Local energies for the quantum Fredrickson–Andersen model on a triangular prism

The bonds ⟨ij⟩ are 1–2, 1–3, 1–4, 2–3, 2–5, 3–6, 4–5, 4–6, 5–6. Each site is 0 or 1 (excited, at energy δ), and at least one is excited. A site flips with amplitude −g times its number of excited neighbours. Enclose the lowest eigenvalue E₀ for
  (a) g = 3; δ = 2
  (b) g = 3; δ = 4

Bounds are rounded outwards (lower ones down, upper ones up). Percentages come from the rounded numbers as printed.

(a) No off-diagonal element is positive, so by Perron–Frobenius some ground state is nonnegative and has every symmetry. Up to the site permutations (1 5 3 4 2 6) and (1 2)(4 5), the amplitudes (with their weights) are ψ₁ on 100000 (6), ψ₂ on 110000 (6), ψ₃ on 100100 (3), ψ₄ on 100010 (6), ψ₅ on 111000 (2), ψ₆ on 110100 (12), ψ₇ on 110001 (6), ψ₈ on 111100 (6), ψ₉ on 110110 (3), ψ₁₀ on 110101 (6), ψ₁₁ on 111110 (6), ψ₁₂ on 111111 (1). The weight w counts the configurations that share an amplitude. H is symmetric for the squared norm Σ wψ², and ⟨H⟩ = Σ wψ(Hψ)/Σ wψ². On the amplitudes, H acts as
  (Hψ)₁ = 2ψ₁ − 6ψ₂ − 3ψ₃
  (Hψ)₂ = −6ψ₁ + 4ψ₂ − 6ψ₅ − 6ψ₆
  (Hψ)₃ = −6ψ₁ + 4ψ₃ − 12ψ₆
  (Hψ)₄ = 4ψ₄ − 12ψ₆ − 6ψ₇
  (Hψ)₅ = −18ψ₂ + 6ψ₅ − 9ψ₈
  (Hψ)₆ = −3ψ₂ − 3ψ₃ − 6ψ₄ + 6ψ₆ − 6ψ₈ − 6ψ₉ − 3ψ₁₀
  (Hψ)₇ = −6ψ₄ + 6ψ₇ − 9ψ₈ − 12ψ₁₀
  (Hψ)₈ = −3ψ₅ − 12ψ₆ − 9ψ₇ + 8ψ₈ − 12ψ₁₁
  (Hψ)₉ = −24ψ₆ + 8ψ₉ − 12ψ₁₁
  (Hψ)₁₀ = −6ψ₆ − 12ψ₇ + 8ψ₁₀ − 18ψ₁₁
  (Hψ)₁₁ = −12ψ₈ − 6ψ₉ − 18ψ₁₀ + 10ψ₁₁ − 9ψ₁₂
  (Hψ)₁₂ = −54ψ₁₁ + 12ψ₁₂
The row sums are −7, −14, −14, −14, −21, −21, −21, −28, −28, −28, −35, −42, so E₀ ≥ −42 (Gershgorin).

For any positive ψ, the lowest level is a weighted average of the entry-by-entry ratios Hψ/ψ, as the overlap of ψ with that nonnegative ground state shows. So the least ratio is a lower bound (Barta), while ⟨H⟩ is an upper bound. ψ = (1, 1, 1, 2, 2, 2, 2, 3, 3, 3, 4, 5) gives Hψ = (−7, −26, −26, −28, −33, −51, −63, −72, −72, −84, −113, −156), with ratios −7, −26, −26, −14, −16.5, −25.5, −31.5, −24, −24, −28, −28.25, −31.2. The least gives E₀ ≥ −63/2 = −31.5, and ⟨H⟩ = (−42 − 156 − 78 − 336 − 132 − 1224 − 756 − 1296 − 648 − 1512 − 2712 − 780)/(6 + 6 + 3 + 24 + 8 + 48 + 24 + 54 + 27 + 54 + 96 + 25) = −25.792.

ψ = (1, 3, 3, 4, 4, 6, 7, 9, 9, 11, 14, 19) gives Hψ = (−25, −54, −66, −98, −111, −147, −195, −243, −240, −284, −391, −528), with ratios of about −25, −18, −22, −24.5, −27.75, −24.5, −27.86, −27, −26.67, −25.82, −27.93, −27.79. The least gives E₀ ≥ −391/14 ≥ −27.9286, and ⟨H⟩ = (−150 − 972 − 594 − 2352 − 888 − 10584 − 8190 − 13122 − 6480 − 18744 − 32844 − 10032)/(6 + 54 + 27 + 96 + 32 + 432 + 294 + 486 + 243 + 726 + 1176 + 361) ≤ −26.6849.

Hence −27.9286 ≤ E₀ ≤ −26.6849, a gap of 4.3% of the trial energy's depth below the best unsymmetrized configuration (at 2). Numerically (uncertified) E₀ ≈ −26.8098, so the lower bound has 90% of the slack.

(b) Now
  (Hψ)₁ = 4ψ₁ − 6ψ₂ − 3ψ₃
  (Hψ)₂ = −6ψ₁ + 8ψ₂ − 6ψ₅ − 6ψ₆
  (Hψ)₃ = −6ψ₁ + 8ψ₃ − 12ψ₆
  (Hψ)₄ = 8ψ₄ − 12ψ₆ − 6ψ₇
  (Hψ)₅ = −18ψ₂ + 12ψ₅ − 9ψ₈
  (Hψ)₆ = −3ψ₂ − 3ψ₃ − 6ψ₄ + 12ψ₆ − 6ψ₈ − 6ψ₉ − 3ψ₁₀
  (Hψ)₇ = −6ψ₄ + 12ψ₇ − 9ψ₈ − 12ψ₁₀
  (Hψ)₈ = −3ψ₅ − 12ψ₆ − 9ψ₇ + 16ψ₈ − 12ψ₁₁
  (Hψ)₉ = −24ψ₆ + 16ψ₉ − 12ψ₁₁
  (Hψ)₁₀ = −6ψ₆ − 12ψ₇ + 16ψ₁₀ − 18ψ₁₁
  (Hψ)₁₁ = −12ψ₈ − 6ψ₉ − 18ψ₁₀ + 20ψ₁₁ − 9ψ₁₂
  (Hψ)₁₂ = −54ψ₁₁ + 24ψ₁₂
The row sums are −5, −10, −10, −10, −15, −15, −15, −20, −20, −20, −25, −30, so E₀ ≥ −30.

ψ = (1, 2, 2, 2, 3, 3, 3, 4, 4, 4, 5, 6) gives Hψ = (−14, −26, −26, −38, −36, −48, −60, −68, −68, −80, −98, −126), with ratios −14, −13, −13, −19, −12, −16, −20, −17, −17, −20, −19.6, −21. The least gives E₀ ≥ −21, and ⟨H⟩ = (−84 − 312 − 156 − 456 − 216 − 1728 − 1080 − 1632 − 816 − 1920 − 2940 − 756)/(6 + 24 + 12 + 24 + 18 + 108 + 54 + 96 + 48 + 96 + 150 + 36) = −18.

ψ = (1, 2, 2, 3, 3, 4, 5, 6, 6, 7, 9, 12) gives Hψ = (−14, −32, −38, −54, −54, −75, −96, −114, −108, −134, −162, −198), with ratios of about −14, −16, −19, −18, −18, −18.75, −19.2, −19, −18, −19.14, −18, −16.5. The least gives E₀ ≥ −96/5 = −19.2, and ⟨H⟩ = (−84 − 384 − 228 − 972 − 324 − 3600 − 2880 − 4104 − 1944 − 5628 − 8748 − 2376)/(6 + 24 + 12 + 54 + 18 + 192 + 150 + 216 + 108 + 294 + 486 + 144) = −1303/71 ≤ −18.3521.

Hence −19.2 ≤ E₀ ≤ −18.3521, a gap of 3.8% of the trial energy's depth below the best unsymmetrized configuration (at 4). Numerically E₀ ≈ −18.3815, so the lower bound has 97% of the slack.